Chiral 4-state clock chain, with J₁, J₂, J₃, D₁ and D₂

An infinite chain has angles φ that are multiples of 90°. The energy is the sum over i of w = J₁·cos(φᵢ − φᵢ₋₁) + J₂·cos(φᵢ − φᵢ₋₂) + J₃·cos(φᵢ − φᵢ₋₃) + D₁·cos(φᵢ − φᵢ₋₁ − 90°) + D₂·cos(φᵢ − φᵢ₋₂ − 90°). Bound the least energy per site, E₀, over all sequences, for (J₁, J₂, J₃, D₁, D₂) = (5, 2, −4, 2, 3), (3, −5, −4, −3, 3) and (−2, 1, 1, 4, 4).

Only the turns φᵢ − φᵢ₋₁ matter. Write each as a digit, in units of 90°. A sequence is a walk v → v′ on 16 states, the last two symbols, and w(x) is the cost of appending x. For any function u, u(v′) − u(v) telescopes, so E₀ ≥ min [w + u(v′) − u(v)] over all steps. Any cycle's mean cost is an upper bound, and the best u reaches the minimum mean cycle.

For (5, 2, −4, 2, 3), no step is cheaper than appending 2 to 11, so E₀ ≥ −5 − 4 − 3 = −12. Let fₖ(v) = min [w + fₖ₋₁(v′)], with f₀ = 0, be the least cost of k steps from v.

v | w(0) | w(1) | w(2) | w(3) | f₁ | f₂ | f₃ | f₄
00 | 3 | 5 | −3 | −5 | −5 | −10 | −12 | −22
01 | 8 | 4 | −8 | −4 | −8 | −13 | −21 | −29
02 | 7 | −1 | −7 | 1 | −7 | −9 | −19 | −26
03 | 2 | 0 | −2 | 0 | −2 | −6 | −13 | −19
10 | 7 | 9 | −7 | −9 | −9 | −14 | −16 | −26
11 | 12 | 0 | −12 | 0 | −12 | −17 | −25 | −33
12 | 3 | −5 | −3 | 5 | −5 | −13 | −21 | −26
13 | −2 | 4 | 2 | −4 | −4 | −10 | −16 | −21
20 | 11 | 5 | −11 | −5 | −11 | −18 | −20 | −30
21 | 8 | −4 | −8 | 4 | −8 | −16 | −21 | −29
22 | −1 | −1 | 1 | 1 | −1 | −12 | −19 | −22
23 | 2 | 8 | −2 | −8 | −8 | −14 | −18 | −25
30 | 7 | 1 | −7 | −1 | −7 | −14 | −16 | −26
31 | 4 | 0 | −4 | 0 | −4 | −12 | −17 | −25
32 | 3 | 3 | −3 | −3 | −3 | −11 | −17 | −22
33 | 6 | 4 | −6 | −4 | −6 | −10 | −17 | −23

Cutting the walk into free pieces of k steps gives E₀ ≥ min fₖ/k = −12, −9, −25/3, −33/4. Karp's algorithm finds the cycle (112), which gives E₀ ≤ −7, leaving gaps of 32%, 13%, 8.6%, 8.1%. Gaps are relative to the full range of the energy per site, from the minimum to the maximum mean cycle, 31/2. Take u = min [fₖ + 7k] over k = 0 to 4. Then no excess Δ = w + u(v′) − u(v) + 7 is negative:

v | u | Δ(0) | Δ(1) | Δ(2) | Δ(3)
00 | 0 | 10 | 11 | 4 | 2
01 | −1 | 14 | 7 | 0 | 4
02 | 0 | 10 | 4 | 0 | 7
03 | 0 | 9 | 7 | 5 | 7
10 | −2 | 16 | 17 | 2 | 0
11 | −5 | 22 | 7 | 0 | 12
12 | 0 | 6 | 0 | 4 | 11
13 | 0 | 5 | 11 | 9 | 3
20 | −4 | 22 | 15 | 0 | 6
21 | −2 | 15 | 0 | 1 | 13
22 | 0 | 2 | 4 | 8 | 7
23 | −1 | 10 | 16 | 6 | 0
30 | 0 | 14 | 7 | 0 | 6
31 | 0 | 9 | 2 | 3 | 7
32 | 0 | 6 | 8 | 4 | 3
33 | 0 | 13 | 11 | 1 | 3

Δ vanishes along 12 → 21 → 11 → 12, which repeats (112), so E₀ = (3J₃ + 2D₁ − J₁ − J₂ − 2D₂)/3 = −7. No other cycle ties. A cheapest fault, …(112) 12 (112)…, pays 1 on 21 → 12. Now vary D₂ alone. As E₀ is concave, certificates at the crossings and limits (not shown) prove the whole table.

a ground state | E₀ | range
(23) | (2D₂ − 11)/2 | D₂ ≤ −13/2
(233) | (2D₂ − 23)/3 | −13/2 ≤ D₂ ≤ 2
(112) | (−15 − 2D₂)/3 | 2 ≤ D₂ ≤ 9/2
(12) | (−7 − 2D₂)/2 | D₂ ≥ 9/2

For (3, −5, −4, −3, 3), no step is cheaper than appending 2 to 02, so E₀ ≥ −3 − 5 − 4 = −12.

v | w(0) | w(1) | w(2) | w(3) | f₁ | f₂ | f₃ | f₄
00 | −6 | 0 | 6 | 0 | −6 | −12 | −18 | −24
01 | 6 | 6 | −6 | −6 | −6 | −16 | −22 | −32
02 | 12 | −6 | −12 | 6 | −12 | −18 | −24 | −34
03 | 0 | −12 | 0 | 12 | −12 | −14 | −24 | −30
10 | −2 | 4 | 2 | −4 | −4 | −16 | −18 | −28
11 | 10 | 2 | −10 | −2 | −10 | −20 | −26 | −36
12 | 8 | −10 | −8 | 10 | −10 | −16 | −26 | −32
13 | −4 | −8 | 4 | 8 | −8 | −10 | −20 | −26
20 | 2 | 0 | −2 | 0 | −2 | −14 | −20 | −26
21 | 6 | −2 | −6 | 2 | −6 | −16 | −22 | −32
22 | 4 | −6 | −4 | 6 | −6 | −12 | −22 | −28
23 | 0 | −4 | 0 | 4 | −4 | −8 | −16 | −22
30 | −2 | −4 | 2 | 4 | −4 | −10 | −20 | −26
31 | 2 | 2 | −2 | −2 | −2 | −12 | −18 | −28
32 | 8 | −2 | −8 | 2 | −8 | −14 | −20 | −30
33 | 4 | −8 | −4 | 8 | −8 | −12 | −20 | −26

So E₀ ≥ min fₖ/k = −12, −10, −26/3, −9. Karp's algorithm finds the cycle (12), which gives E₀ ≤ −8, leaving gaps of 25%, 13%, 4.2%, 6.3%. Gaps are relative to the full range, 16. Take u = min [fₖ + 8k] over k = 0 to 4. Then no excess Δ = w + u(v′) − u(v) + 8 is negative:

v | u | Δ(0) | Δ(1) | Δ(2) | Δ(3)
00 | 0 | 2 | 8 | 10 | 4
01 | 0 | 14 | 10 | 0 | 2
02 | −4 | 24 | 6 | 0 | 18
03 | −4 | 12 | 0 | 12 | 24
10 | 0 | 6 | 12 | 6 | 0
11 | −4 | 22 | 10 | 0 | 10
12 | −2 | 18 | 0 | 2 | 20
13 | 0 | 4 | 0 | 12 | 16
20 | 0 | 10 | 8 | 2 | 4
21 | 0 | 14 | 2 | 0 | 10
22 | 0 | 12 | 2 | 4 | 14
23 | 0 | 8 | 4 | 8 | 12
30 | 0 | 6 | 4 | 6 | 8
31 | 0 | 10 | 6 | 4 | 6
32 | 0 | 16 | 6 | 0 | 10
33 | 0 | 12 | 0 | 4 | 16

Δ vanishes along 12 → 21 → 12, which repeats (12), so E₀ = (J₃ + D₁ − J₁ − 2D₂)/2 = −8. No other cycle ties. A cheapest fault, …(12) 112 (12)…, pays 2 on 21 → 11. Now vary D₁ alone.

a ground state | E₀ | range
(1) | 5 + D₁ | D₁ ≤ −31
(112) | (2D₁ − 16)/3 | −31 ≤ D₁ ≤ −7
(12) | (D₁ − 13)/2 | −7 ≤ D₁ ≤ 1
(0) | −6 | 1 ≤ D₁ ≤ 7
(233) | (−4 − 2D₁)/3 | 7 ≤ D₁ ≤ 19
(3) | 5 − D₁ | D₁ ≥ 19

For (−2, 1, 1, 4, 4), no step is cheaper than appending 3 to 30, so E₀ ≥ −1 − 4 − 4 = −9.

v | w(0) | w(1) | w(2) | w(3) | f₁ | f₂ | f₃ | f₄
00 | 0 | 8 | 0 | −8 | −8 | −14 | −23 | −30
01 | 2 | 2 | −2 | −2 | −2 | −7 | −16 | −23
02 | −4 | 0 | 4 | 0 | −4 | −12 | −18 | −27
03 | −6 | 6 | 6 | −6 | −6 | −15 | −22 | −30
10 | −1 | 7 | 1 | −7 | −7 | −13 | −22 | −29
11 | 1 | 3 | −1 | −3 | −3 | −8 | −17 | −24
12 | −3 | 1 | 3 | −1 | −3 | −11 | −17 | −26
13 | −5 | 5 | 5 | −5 | −5 | −14 | −21 | −29
20 | −2 | 8 | 2 | −8 | −8 | −14 | −23 | −30
21 | 2 | 4 | −2 | −4 | −4 | −9 | −18 | −25
22 | −2 | 0 | 2 | 0 | −2 | −10 | −16 | −25
23 | −6 | 4 | 6 | −4 | −6 | −15 | −21 | −30
30 | −1 | 9 | 1 | −9 | −9 | −15 | −24 | −31
31 | 3 | 3 | −3 | −3 | −3 | −8 | −17 | −24
32 | −3 | −1 | 3 | 1 | −3 | −11 | −17 | −26
33 | −7 | 5 | 7 | −5 | −7 | −16 | −22 | −31

So E₀ ≥ min fₖ/k = −9, −8, −8, −31/4. Karp's algorithm finds the cycle (03), which gives E₀ ≤ −15/2, leaving gaps of 13%, 4.2%, 4.2%, 2.1%. Gaps are relative to the full range, 12. Take u = min [fₖ + (15/2)k] over k = 0 to 4. Then no excess Δ = w + u(v′) − u(v) + 15/2 is negative:

v | u | Δ(0) | Δ(1) | Δ(2) | Δ(3)
00 | −1/2 | 15/2 | 16 | 8 | 0
01 | 0 | 19/2 | 19/2 | 11/2 | 11/2
02 | 0 | 3 | 15/2 | 23/2 | 15/2
03 | 0 | 0 | 27/2 | 27/2 | 1/2
10 | 0 | 6 | 29/2 | 17/2 | 1/2
11 | 0 | 17/2 | 21/2 | 13/2 | 9/2
12 | 0 | 4 | 17/2 | 21/2 | 13/2
13 | 0 | 1 | 25/2 | 25/2 | 3/2
20 | −1/2 | 11/2 | 16 | 10 | 0
21 | 0 | 19/2 | 23/2 | 11/2 | 7/2
22 | 0 | 5 | 15/2 | 19/2 | 15/2
23 | 0 | 0 | 23/2 | 27/2 | 5/2
30 | −3/2 | 15/2 | 18 | 10 | 0
31 | 0 | 21/2 | 21/2 | 9/2 | 9/2
32 | 0 | 4 | 13/2 | 21/2 | 17/2
33 | −1 | 0 | 27/2 | 31/2 | 5/2

Δ vanishes along 03 → 30 → 03, which repeats (03), so E₀ = (J₁ − J₃ − D₁ − 2D₂)/2 = −15/2. No other cycle ties. A cheapest fault, …(03) 303 (03)…, pays 1/2 on 03 → 33. Now vary J₂ alone.

a ground state | E₀ | range
(0) | J₂ − 1 | J₂ ≤ −13/2
(03) | −15/2 | −13/2 ≤ J₂ ≤ 3/2
(033) | (−21 − J₂)/3 | 3/2 ≤ J₂ ≤ 9/2
(3) | −4 − J₂ | J₂ ≥ 9/2